Effective mass along ∇x from the ground state's density, in a rectangular lattice with plane group pm

In the infinite continuum, H = −∇² + (∇²√ρ)/√ρ has ground state √ρ, where

ρ = 1 − 0.3 C₁ + 0.2 C₂ − 0.3 C₃
C₁ = cos y
C₂ = cos x cos y
C₃ = cos x sin y

The coordinates are the phases of the reciprocal basis vectors, in which ∇² = ∂x² + 0.5∂y². For small k along ∇x the lowest band is φ|k|². Bound φ = m/m*, which is also a mean-field condensate's superfluid fraction at this density.

Bounds are rounded outwards (lower ones down, upper ones up). Percentages come from the printed numbers.

For periodic u, the state √ρ exp(iκ(x + u)) has energy κ²J, where J = ⟨ρ|∇(x + u)|²⟩ is a mean over the cell. The best u is exact to order κ², so φ = min J. Subdividing the cell proves 0.41 ≤ ρ ≤ 1.59, so φ ≥ 0.41. By Cauchy–Schwarz, any conserved current also gives a lower bound. A uniform one gives φ ≥ 1/⟨1/ρ⟩ ≥ 0.91, and straight streamlines (Leggett) the mean of each line's harmonic mean, φ ≥ 0.96. At fixed x, ρ averages to 1, so no u(x) improves on φ ≤ 1.

Any u has a residual r = ∇·ρ∇(x + u), and correcting it would lower J by exactly ⟨r (−∇·ρ∇)⁻¹ r⟩. Replacing ρ there by its extremes puts the minimum between J − R/0.41 and J − R/1.59, where R = ⟨r (−∇²)⁻¹ r⟩. These eight waves are needed, with −∇²f = tf:

wave | t | mean square
f₁ = sin x sin y | 1.5 | 1/4
f₂ = sin x cos y | 1.5 | 1/4
f₃ = sin x | 1 | 1/2
f₄ = sin x sin 2y | 3 | 1/4
f₅ = sin x cos 2y | 3 | 1/4
f₆ = sin 2x | 4 | 1/2
f₇ = sin 2x sin 2y | 6 | 1/4
f₈ = sin 2x cos 2y | 6 | 1/4

∇x·∇C₁ = 0, ∇x·∇C₂ = −f₂ and ∇x·∇C₃ = −f₁. So u = 0 has r = 0.3 f₁ − 0.2 f₂ and R = 0.3²×(1/4)/1.5 + 0.2²×(1/4)/1.5 ≈ 0.02167, giving 0.947 ≤ φ ≤ 0.987, which gains nothing from below. Next vary u in f₁ and f₂.

−∇·(C₁∇f₁) = f₄
−∇·(C₂∇f₁) = (3/4) f₇
−∇·(C₃∇f₁) = (1/2) f₆ − (3/4) f₈
−∇·(C₁∇f₂) = (1/2) f₃ + f₅
−∇·(C₂∇f₂) = (1/2) f₆ + (3/4) f₈
−∇·(C₃∇f₂) = (3/4) f₇

With coefficients c₁ and c₂, J = 1 − 0.15 c₁ + 0.1 c₂ + 0.375 c₁² + 0.375 c₂². Near its minimum, u = 0.2 f₁ − 0.13 f₂ has J ≈ 0.97834 and
r = −0.005 f₂ − 0.0195 f₃ + 0.06 f₄ − 0.039 f₅ + 0.043 f₆ − 0.05925 f₇ − 0.0255 f₈.
Then R ≈ 0.001026 (its largest parts being 29% from f₄, 23% from f₆ and 19% from f₃), so 0.9758 ≤ φ ≤ 0.9777. The best u has the symmetry of ∇x·∇ρ, and all such waves up to a cutoff give:

symmetrized waves in u | J ≤ | φ ≥ | φ ≤ | width/(1 − φ) | time
3 with t ≤ 1.5 | 0.9782 | 0.9760 | 0.9776 | 7.0% | 0.9 ms
8 with t ≤ 4.5 | 0.97739 | 0.97687 | 0.97726 | 1.7% | 14 ms
19 with t ≤ 9.5 | 0.9771505 | 0.9771375 | 0.9771471 | 0.042% | 0.9 ms
42 with t ≤ 21.5 | 0.97714418 | 0.97714403 | 0.97714414 | 0.00048% | 4 ms

So 1.02339046 ≤ m*/m ≤ 1.02339059. Second order in ρ − 1 gives 1 − 0.02167, which is provably too high, by about 5.2% of 1 − φ. Along ∇y, φ lies in [0.9413, 0.9414], so that direction is heavier.

Changing the modulation gives:

ρ | second order | certified φ
1 − 0.15 C₁ + 0.1 C₂ − 0.15 C₃ | 0.9946 | [0.9945, 0.9946]
1 + 0.2 C₂ − 0.3 C₃ | 0.9783 | [0.9779, 0.9780]
1 − 0.3 C₁ − 0.3 C₃ | 0.9850 | [0.9844, 0.9845]
1 − 0.3 C₁ + 0.2 C₂ | 0.9933 | [0.9929, 0.9930]